Cutting the anion of 5-aminopentadienal into fragments: lower bounds in the Hubbard model

The neutral parent is C₅H₇NO, with the SMILES NC=CC=CC=O. Its seven heavy atoms, numbered in that order, have one π orbital each, and the six bonds are 1–2–…–7. The Hamiltonian is H = −t Σ hᵢⱼ + Σ εᵢnᵢ + U Σ nᵢ↑nᵢ↓, where hᵢⱼ = Σσ (c†ᵢσ cⱼσ + h.c.) hops along a bond. Here t = 1 and U = 12, so energies are in units of t. The site energy εᵢ is −7.5 on nitrogen 1, −1 on oxygen 7, and 0 elsewhere.

We bound E₀, the lowest energy of this finite lattice model with nine π electrons, using interacting pieces of at most four atoms.

Bounds are rounded outwards (lower ones down, upper ones up, after a tiny safety margin that can shift even round values). Gaps and percentages come from the printed numbers.

From above, the best determinant found gives 5.568 and a Lanczos vector of spin 1/2 over 735 determinants gives E₀ ≤ 5.002, with a hopping energy of −3.64. For a lower bound, put xᵢ = nᵢ − 1 and qᵢ = xᵢ²/2. Since Σxᵢ = 2, the on-site terms equal 12Σqᵢ − 7.5x₁ − x₇ + 3.5, and any multiple μ(Σxᵢ − 2) can be subtracted. If H is cut into pieces, E₀ is at least the sum of their lowest eigenvalues, each taken over all electron numbers N and spins S (Anderson's bound).

Start with the bonds. Each term is shared equally among those of the six pieces that contain it. Here μ = 5.4, which leaves a constant of 14.3. Like pieces share a row.

piece | how many | N, S | energy ≥
−h₁₂ + 12q₁ + 6q₂ − 12.9x₁ − 2.7x₂ | 1 | 3, 1/2 | −7.037
−h₂₃ + 6(q₂ + q₃) − 2.7(x₂ + x₃) | 4 | 3, 1/2 | −0.701
−h₆₇ + 6q₆ + 12q₇ − 2.7x₆ − 6.4x₇ | 1 | 3, 1/2 | −1.110

So E₀ ≥ 14.3 − 7.037 − 4×0.701 − 1.110 = 3.349. The pieces' ground states disagree: ⟨q₂⟩ is 0.009 in {1, 2} but 0.250 in {2, 3} (the trial state has 0.029). Moving a little of a term to the piece where it contributes the higher energy raises the sum.

The next table tunes the shares, then adds a free-electron piece that spans the whole graph (its minimum is −Σ|one-electron levels|), and then lets overlapping pieces trade terms Sᵢ·Sⱼ, xᵢxⱼ and longer hops that cancel in the sum. Each entry has its own tuned μ. A piece that lies inside a larger one is dropped.

pieces | how many | atoms in each | equal | tuned | free piece | trades | gap/hopping energy | seconds
bonds | 6 | 2 | 3.697 | 3.977 | 3.977 | 3.977 | 28% | 1.2
stars (an atom and its neighbours) | 5 | 3 | 4.410 | 4.708 | 4.708 | 4.713 | 7.9% | 1.6
connected sets of four | 4 | 4 | 4.626 | 4.885 | 4.885 | 4.902 | 2.7% | 2.7

For the connected sets of four, the three steps remove 69%, 0% and 5% of the equal shares' gap.

Here is a whole certificate on the connected sets of four, with the shares from the column “trades” rounded. Here μ = 4.47, which leaves a constant of 12.44. A piece's slack is its mean in the trial state less its bound.

piece | copies | N, S | energy ≥ | slack
−0.5h₁₂ − 0.03h₁₃ − 0.01h₁₄ − 0.49h₂₃ + 0.04h₂₄ − 0.27h₃₄ + 12q₁ + 5.99q₂ + 3.84q₃ + 1.59q₄ − 8.52x₁ − 1.99x₂ − 1.47x₃ − 0.64x₄ − 0.71x₂x₃ − 0.12x₂x₄ − 0.48x₃x₄ − 0.17S₂·S₃ − 0.16S₂·S₄ − 0.1S₃·S₄ | 1 | 5, 3/2 | −2.699 | 0.019
−0.51h₂₃ − 0.04h₂₄ − 0.53(h₃₄ + h₄₅) + 0.05h₃₅ + 6.01q₂ + 7.37q₃ + 6.33q₄ + 2.83q₅ − 2.41x₂ − 2.78x₃ − 2.26x₄ − 1.01x₅ + 0.71x₂x₃ + 0.12x₂x₄ + 0.96x₃x₄ − 0.19x₃x₅ − 1.01x₄x₅ + 0.17S₂·S₃ + 0.16S₂·S₄ + 0.13S₃·S₄ + 0.01S₃·S₅ − 0.21S₄·S₅ | 1 | 5, 1/2 | −0.431 | 0.036
−0.2h₃₄ − 0.05h₃₅ − 0.18h₄₅ − 0.04h₄₆ − 0.33h₅₆ + 0.79q₃ + 3.34q₄ + 3.78q₅ + 1.77q₆ − 0.22x₃ − 1.46x₄ − 1.6x₅ − 0.71x₆ − 0.48x₃x₄ + 0.19x₃x₅ + 1.63x₄x₅ + 0.51x₄x₆ − 0.3x₅x₆ − 0.03S₃·S₄ − 0.01S₃·S₅ + 0.07S₄·S₅ − 0.09S₄·S₆ − 0.08S₅·S₆ | 1 | 5, 1/2 | −0.224 | 0.027
−0.29h₄₅ + 0.04h₄₆ − 0.67h₅₆ − h₆₇ + 0.74q₄ + 5.39q₅ + 10.23q₆ + 12q₇ − 0.11x₄ − 1.86x₅ − 3.76x₆ − 5.47x₇ − 0.62x₄x₅ − 0.51x₄x₆ + 0.3x₅x₆ + 0.14S₄·S₅ + 0.09S₄·S₆ + 0.08S₅·S₆ | 1 | 5, 1/2 | −0.667 | 0.023
−0.5h₁₂ + 0.03h₁₃ + 0.01h₁₄ − 3.45x₁ − 0.07x₂ | 1 | free | −3.533 | 0.009

So E₀ ≥ 12.44 − 2.699 − 0.431 − 0.224 − 0.667 − 3.533 = 4.886. The slacks add up to 0.114, which is this certificate's gap up to rounding, and 32% of that lies in the piece on {2, 3, 4, 5}. The best entry in the table of all the cuts gives 4.902 ≤ E₀ ≤ 5.002.